Weighted clusters for a compass-type model on the J₁–J₂ diamond lattice, K = (−1, −0.4, −0.6)

Spins 1/2 with Pauli matrices σ = (X, Y, Z) sit on the infinite J₁–J₂ diamond lattice. Its 3D cell has two sites (A1, A2), and A2(1,0,0) is A2 shifted by (1,0,0) cells. Each cell's 16 bonds form three symmetry classes:
class 1, K₁ = −1: x-bonds A1–A2, A1–A2(1,0,0), A1–A2(0,1,0), A1–A2(0,0,−1) (first neighbours, making a connected net)
class 2, K₂ = −0.4: y-bonds A1–A1(1,0,0), A1–A1(0,1,0), A1–A1(1,0,1), A1–A1(0,1,1), A2–A2(1,0,0), A2–A2(0,1,0), A2–A2(1,0,1), A2–A2(0,1,1) (second neighbours, making separate nets)
class 3, K₃ = −0.6: x-bonds A1–A1(0,0,1), A1–A1(1,−1,0), A2–A2(0,0,1), A2–A2(1,−1,0) (second neighbours, making sheets)
H = Σ K σᵞᵢσᵞⱼ counts each bond once. Here γ is the bond's own axis. Bound the ground-state energy per site, e.

Bounds are rounded outwards (lower ones down, upper ones up). Unless stated otherwise, gaps and percentages come from the printed numbers.

Let k₁, k₂, k₃ be the means of ⟨σᵞσᵞ⟩ over each class. Then e = −2k₁ − 1.6 k₂ − 1.2 k₃. A site's half of its bonds splits by axis into anticommuting sums, with norms (3.2, 1.6) at A1. Their squares add, so e ≥ −√(3.2² + 1.6²) ≥ −3.5778.

Any state bounds e from above. These repeat a unit along the given cell vectors, perhaps with commuting or disjoint gates on top, so that interval arithmetic can evaluate them on the infinite lattice.
optimized unit | repeated by | e ≤
two unentangled spins | (1,0,0) (0,1,0) (0,0,1) | −3.2 + 10⁻⁶
two spins with 16 commuting gates exp(−iθSᶻSᶻ), one a bond, in local axes | (1,0,0) (0,1,0) (0,0,1) | −3.2251
one 16-site cluster | (2,−2,0) (1,1,0) (1,0,2) | −3.2094
one 16-site cluster joined by four 4-site gates | (2,−2,0) (1,1,0) (1,0,2) | −3.2123

For Anderson's cluster bound, spread one cell's total couplings, −4 for k₁, −3.2 for k₂ and −2.4 for k₃, over the matching terms in a cluster, to make an operator W. Averaged over its symmetry copies, ⟨W⟩ = 2e in the ground state, so e ≥ λ/2 for its lowest eigenvalue λ. The weights can be tuned, and other terms added with weights that cancel over equivalent places, since neither changes that average. These are five of 38 clusters tried with tuned weights, each the best trade-off of bound and simplicity in its size range, except IV, picked as a weaker contrast:
I, a tetrahedron with two of its 34 neighbours: A1, A2, A1(0,−1,0), A1(0,0,1), A1(−1,0,0), A1(1,0,1)
II, a triangle with four of its 30 neighbours and one further site: A1, A2, A1(0,0,1), A2(1,0,0), A2(0,1,0), A2(1,0,1), A2(0,1,1), A2(1,1,1)
III, a triangle with six of its 30 neighbours and one further site: A1, A2, A1(0,0,1), A2(1,0,0), A2(0,1,0), A2(1,0,1), A2(0,1,1), A2(1,1,1), A2(0,0,1), A2(0,0,−1)
IV, A1 with four of its 16 neighbours and six further sites: A1, A2, A2(1,0,0), A2(0,1,0), A2(0,0,−1), A2(1,1,0), A2(−1,0,−1), A2(0,−1,−1), A2(1,1,1), A1(1,1,1), A1(−1,−1,−1)
V, a tetrahedron with ten of its 34 neighbours: A1, A1(1,0,0), A1(0,1,0), A1(0,0,−1), A2(0,0,−1), A2(1,1,0), A2(1,0,0), A2(0,1,0), A2(1,0,−1), A2(0,1,−1), A2, A2(2,0,0), A2(0,2,0), A2(0,0,−2)

The table has certified lower bounds on e, with the number of free weights in brackets. The gap is from a row's best bound to the best trial state's energy, relative to that energy's magnitude, 3.2251.
cluster | sites | bonds by class | equal weights | tuned weights | added pair terms | added four-site terms | gap | seconds
I | 6 | 4+6+2 | −3.3496 | −3.3264 (5) | −3.3238 (15) | −3.3234 (57) | 3.0% | 0.5
II | 8 | 6+8+5 | −3.3815 | −3.2853 (4) | −3.2844 (12) | −3.2843 (57) | 1.8% | 1
III | 10 | 8+12+7 | −3.3396 | −3.2633 (7) | −3.2575 (21) | not run | 1.0% | 3
IV | 11 | 8+12+4 | −3.3147 | −3.2871 (3) | −3.2571 (15) | not run | 0.99% | 2
V | 14 | 16+20+10 | −3.2759 | −3.2545 (6) | −3.2509 (18) | not run | 0.80% | 25
On V, tuned weights close 42% of the gap from −3.2759 and added pair terms 7.1%.

Number the sites of III from 1 to 10. Each row's terms share its weight evenly.
for | terms | equal weight | mean in a ground state of that W | tuned weight
k₁ | 1–2, 2–3 | −1 | 0.966 | −4.9
k₁ | 1–4, 1–5, 3–6, 3–7 | −2 | 0.942 | −0.3
k₁ | 1–10, 3–9 | −1 | 0.968 | 1.2
k₂ | 2–4, 2–5, 2–6, 2–7 | −16/15 | 0.144 | −2.4
k₂ | 4–8, 5–8, 6–8, 7–8 | −16/15 | 0.288 | −0.3
k₂ | 4–10, 5–10, 6–9, 7–9 | −16/15 | 0.176 | −0.5
k₃ | 1–3 | −12/35 | 1.000 | 1.8
k₃ | 2–9, 2–10 | −24/35 | 0.938 | −2.1
k₃ | 4–5, 6–7 | −24/35 | 0.896 | −1
k₃ | 4–6, 5–7 | −24/35 | 0.893 | −1.1
Equal weights let k₂ be 0.144 on 2–4 but 0.288 on the equivalent 4–8. Tuning gives these two terms the weights −0.60 and −0.075, and both means become 0.092 in a mixture of the tuned W's lowest states. With these rounded weights, interval Cholesky factorization proves W ≥ −6.5276, so e ≥ −3.2638. The table's −3.2633 comes from a separate certificate, with the weights tuned to seven decimals.

That optimum still tells apart operators that the lattice makes equivalent. Added terms equalize the sets (a), (b) and (c) in turn, each the best of up to four tried, using eight of the 14 further free weights.
set | added terms | mean just before its turn | weight
(a) | Y₁Y₃ | −0.009 | −0.041
(a) | Y₂Y₉, Y₂Y₁₀ | 0.028 | −0.719
(a) | Y₄Y₅, Y₆Y₇ | 0.070 | 0.847
(a) | Y₄Y₆, Y₅Y₇ | 0.067 | −0.087
(b) | X₂X₄, X₂X₅, X₂X₆, X₂X₇ | 0.970 | −1.615
(b) | X₄X₈, X₅X₈, X₆X₈, X₇X₈ | 0.809 | 0
(b) | X₆X₉, X₇X₉, X₄X₁₀, X₅X₁₀ | 0.976 | 1.615
(c) | Z₁Z₃ | −0.013 | 0.041
(c) | Z₂Z₉, Z₂Z₁₀ | −0.015 | −0.662
(c) | Z₄Z₅, Z₆Z₇ | −0.010 | 0.737
(c) | Z₄Z₆, Z₅Z₇ | −0.014 | −0.116
The ten earlier weights are now −4.797, −0.086, 0.883, −2.552, −0.194, −0.454, 1.825, −3.224, −0.481, −0.52. With this rounding, W ≥ −6.5153, so e ≥ −3.2577, a gain of 0.0061. With unrounded weights, the three steps bring 46%, 36% and 18% of the gain. The table's −3.2575 comes from a separate certificate, with all 21 free weights tuned to seven decimals.

The best lower bound is the table's entry for V with added pair terms, whose certificate isn't printed. So −3.2509 ≤ e ≤ −3.2251, which is 0.0251 to 0.0509 below the unentangled state's −3.2.
uncertified mean | optimum of cluster V | best trial state | difference × coefficient in e
k₁ | 0.9817 | 0.9920 | −0.0206
k₂ | 0.0683 | 0.0316 | 0.0587
k₃ | 0.9818 | 0.9921 | −0.0124
The last column adds up to 0.0257, which differs from cluster V's gap of 0.0258 owing to rounding.

Retuning cluster III, without added terms, at other values of K₃ gives these bounds, beside its uncertified means:
K₃ | e ≥ | k₁ | k₂ | k₃
−1.2 | −4.4426 | 0.99 | 0.06 | 0.99
−1 | −4.0478 | 0.99 | 0.07 | 0.99
−0.8 | −3.6544 | 0.98 | 0.08 | 0.98
−0.4 | −2.8765 | 0.96 | 0.12 | 0.96
−0.2 | −2.5004 | 0.92 | 0.18 | 0.91
0.2 | −1.9855 | 0.41 | 0.76 | 0.15
Used as a trial state at another K₃, the original ground state has energy e + (2k₃)(K₃ + 0.6), which can't be below that row's bound. Since e ≤ −3.2251, K₃ = −0.2 gives k₃ ≥ (−2.5004 + 3.2251)/0.8 ≥ 0.905.